When does the finite-range well 1 − r⁴ first bind in the s wave? Pointwise and averaged bounds

Take H = −∇² − g v(r) (ħ = 1, mass ½) in the continuum in three dimensions, with v(r) = 1 − r⁴ for r < 1 and v = 0 beyond. Bound states with ℓ = 0 appear at g = g₁, g₂, …. Write the radial function at zero energy as f, and bound g₁ by iterating from f₀ = 1. Compare the start 1 − r⁴/5, and the case of ℓ = 1.

Bounds are rounded outwards (lower ones down, upper ones up), and Temple's parameter ρ is rounded down. Errors and gaps come from the printed numbers.

Let h = Gf be the bounded solution of −h″ − 2h′/r = v f on r ≤ 1 with h′(1) = −h(1), which joins on to the radial function 1/r outside. G has a positive kernel and eigenvalues 1/gⱼ, so g₁ lies between the extremes of f/Gf for any positive f (Collatz–Wielandt). Put fₙ₊₁ = Gfₙ.

v f₀ = 1 − r⁴
f₁ = 1/3 − r²/6 + r⁶/42
f₀/f₁ has its minimum 1/(1/3) = 3 at r = 0, and has its maximum 1/(4/21) = 21/4 = 5.25 at r = 1. Indeed f₀ − 3f₁ = r²(7 − r⁴)/14 ≥ 0.
v f₁ = 1/3 − r²/6 − r⁴/3 + 4r⁶/21 − r¹⁰/42
f₂ = 23/252 − r²/18 + r⁴/120 + r⁶/126 − r⁸/378 + r¹²/6552
f₁/f₂ has its minimum (1/3)/(23/252) = 84/23 ≈ 3.6522 at r = 0, and has its maximum (4/21)/(608/12285) = 585/152 ≈ 3.8487 at r = 1. Indeed f₁ − (84/23)f₂ = r²(6825 − 5733r² − 975r⁴ + 1820r⁶ − 105r¹⁰)/188370 ≥ 0.
v f₂ = 23/252 − r²/18 − 209r⁴/2520 + 4r⁶/63 − 83r⁸/7560 − r¹⁰/126 + 55r¹²/19656 − r¹⁶/6552
f₃ = 125339/5159700 − 23r²/1512 + r⁴/360 + 209r⁶/105840 − r⁸/1134 + 83r¹⁰/831600 + r¹²/19656 − 11r¹⁴/825552 + r¹⁸/2240784
f₂/f₃ has its minimum (23/252)/(125339/5159700) = 470925/125339 ≈ 3.7572 at r = 0, and has its maximum (608/12285)/(705728/53918865) = 83391/22054 ≈ 3.7812 at r = 1.

G is symmetric, so aᵢ₊ⱼ = ∫₀¹ r² v fᵢ fⱼ dr depends only on i + j, and each aₖ/aₖ₊₁ is a Rayleigh quotient above g₁.
a₀ = 1/3 − 1/7 = 4/21 ≈ 0.1904762
a₁ = 1/9 − 1/30 − 1/21 + 4/189 − 1/546 = 608/12285 ≈ 0.04949125, a₀/a₁ = 585/152 ≈ 3.848684
a₂ = 23/756 − 1/90 − 209/17640 + 4/567 − 83/83160 − 1/1638 + 11/58968 − 1/124488 = 705728/53918865 ≈ 0.01308870, a₁/a₂ = 83391/22054 ≈ 3.781219
a₃ ≈ 0.003467693, a₂/a₃ = 19683195/5214824 ≈ 3.774470
a₄ ≈ 0.0009189094, a₃/a₄ ≈ 3.773705

Temple's inequality needs a number ρ ≤ g₂. Here Tr G = ∫₀¹ r v dr = 1/3 ≈ 0.33333, so g₁ ≤ a₁/a₂ ≤ 3.782 gives g₂ ≥ 1/(1/3 − 1/3.782) ≥ 14.5. With ρ = 14.5, g₁ ≥ (ρaₖ₊₁ − aₖ)/(ρaₖ₊₂ − aₖ₊₁) if the numerator is positive, and k = 0 gives about 0.527147/0.140295. The row for fₙ gives the extremes of fₙ₋₁/fₙ, and then Temple's lower and Rayleigh's upper bound from the unrounded moments up to a₂ₙ, each pair with its relative gap.

iterate | least ratio | greatest | gap/g₁ | Temple | Rayleigh | gap/g₁
f₁ | 3.00 | 5.25 | 60% | 3.757 | 3.7813 | 0.64%
f₂ | 3.65 | 3.849 | 5.3% | 3.77343 | 3.77371 | 0.0074%
f₃ | 3.757 | 3.7813 | 0.64% | 3.7736013 | 3.7736051 | 0.00010%

A validated node count gives 3.77360362 < g₁ < 3.77360363, and g₂ ≈ 31.60. Measured from the middle of that interval, the last step divided the least ratio's error by 7.4 and Rayleigh's by 72. Knowing g₂ ≥ 31.6 would raise Temple's bound at f₂ to 3.7736017, and cut its error from 0.0046% to 0.000051%.

Starting instead from f₀ = 1 − r⁴/5:
v f₀ = 1 − 6r⁴/5 + r⁸/5
f₁ = 8/25 − r²/6 + r⁶/35 − r¹⁰/550
f₀/f₁ has its minimum 1/(8/25) = 25/8 = 3.125 at r = 0, and has its maximum (4/5)/(208/1155) = 231/52 ≈ 4.4423 at r = 1. Indeed f₀ − (25/8)f₁ = r²(9625 − 3696r² − 1650r⁴ + 105r⁸)/18480 ≥ 0.
v f₁ = 8/25 − r²/6 − 8r⁴/25 + 41r⁶/210 − 117r¹⁰/3850 + r¹⁴/550
f₂ = 643/7392 − 4r²/75 + r⁴/120 + 4r⁶/525 − 41r⁸/15120 + 3r¹²/15400 − r¹⁶/149600
f₁/f₂ has its minimum (8/25)/(643/7392) = 59136/16075 ≈ 3.6788 at r = 0, and has its maximum (208/1155)/(1664/35343) = 153/40 = 3.825 at r = 1.
a₀ = 1/3 − 1/5 + 1/25 − 1/375 = 64/375 ≈ 0.1706667
a₁ = 8/75 − 1/30 − 48/875 + 8/315 + 8/1375 − 401/75075 + 76/163625 − 1/57750 = 34304/765765 ≈ 0.04479703, a₀/a₁ = 51051/13400 ≈ 3.809776
a₂ ≈ 0.011858527, a₁/a₂ ≈ 3.777622
So a₁/a₂ gives g₁ ≤ 3.7777, an error of 0.11% instead of 0.20%, and f₁/f₂ lies between 3.678 and 3.825, a gap of 3.9% instead of 5.3%.

For ℓ = 1, the radial function is r f, −h″ − 4h′/r = v f with h′(1) = −3h(1), and aᵢ₊ⱼ = ∫₀¹ r⁴ v fᵢ fⱼ dr. From f₀ = 1:
v f₀ = 1 − r⁴
f₁ = 1/9 − r²/10 + r⁶/54
f₀/f₁ has its minimum 1/(1/9) = 9 at r = 0, and has its maximum 1/(4/135) = 135/4 = 33.75 at r = 1. Indeed f₀ − 9f₁ = r²(27 − 5r⁴)/30 ≥ 0.
v f₁ = 1/9 − r²/10 − r⁴/9 + 16r⁶/135 − r¹⁰/54
f₂ = 41/4860 − r²/90 + r⁴/280 + r⁶/486 − 2r⁸/1485 + r¹²/9720
f₁/f₂ has its minimum (1/9)/(41/4860) = 540/41 ≈ 13.171 at r = 0, and has its maximum (4/135)/(32/18711) = 693/40 = 17.325 at r = 1.
a₀ = 1/5 − 1/9 = 4/45 ≈ 0.08888889
a₁ = 1/45 − 1/70 − 1/81 + 16/1485 − 1/810 = 32/6237 ≈ 0.005130672, a₀/a₁ = 693/40 = 17.325
a₂ = 299072/930404475 ≈ 0.0003214430, a₁/a₂ = 149175/9346 ≈ 15.96137
a₃ ≈ 0.000020494264, a₂/a₃ ≈ 15.68453
a₄ ≈ 1.3123206×10⁻⁶, a₃/a₄ ≈ 15.61681
Tr G² = 11/2430 ≈ 0.0045267 and g₁ ≤ a₁/a₂ ≤ 15.97 allow ρ = 40.6. Temple's quotient at f₂ is about 0.000510624/0.0000327860, so the moments give 15.574 ≤ g₁ ≤ 15.617, while f₁/f₂ lies between 13.1 and 17.4. These gaps are 0.28% and 28% of the node count's g₁ ≈ 15.59.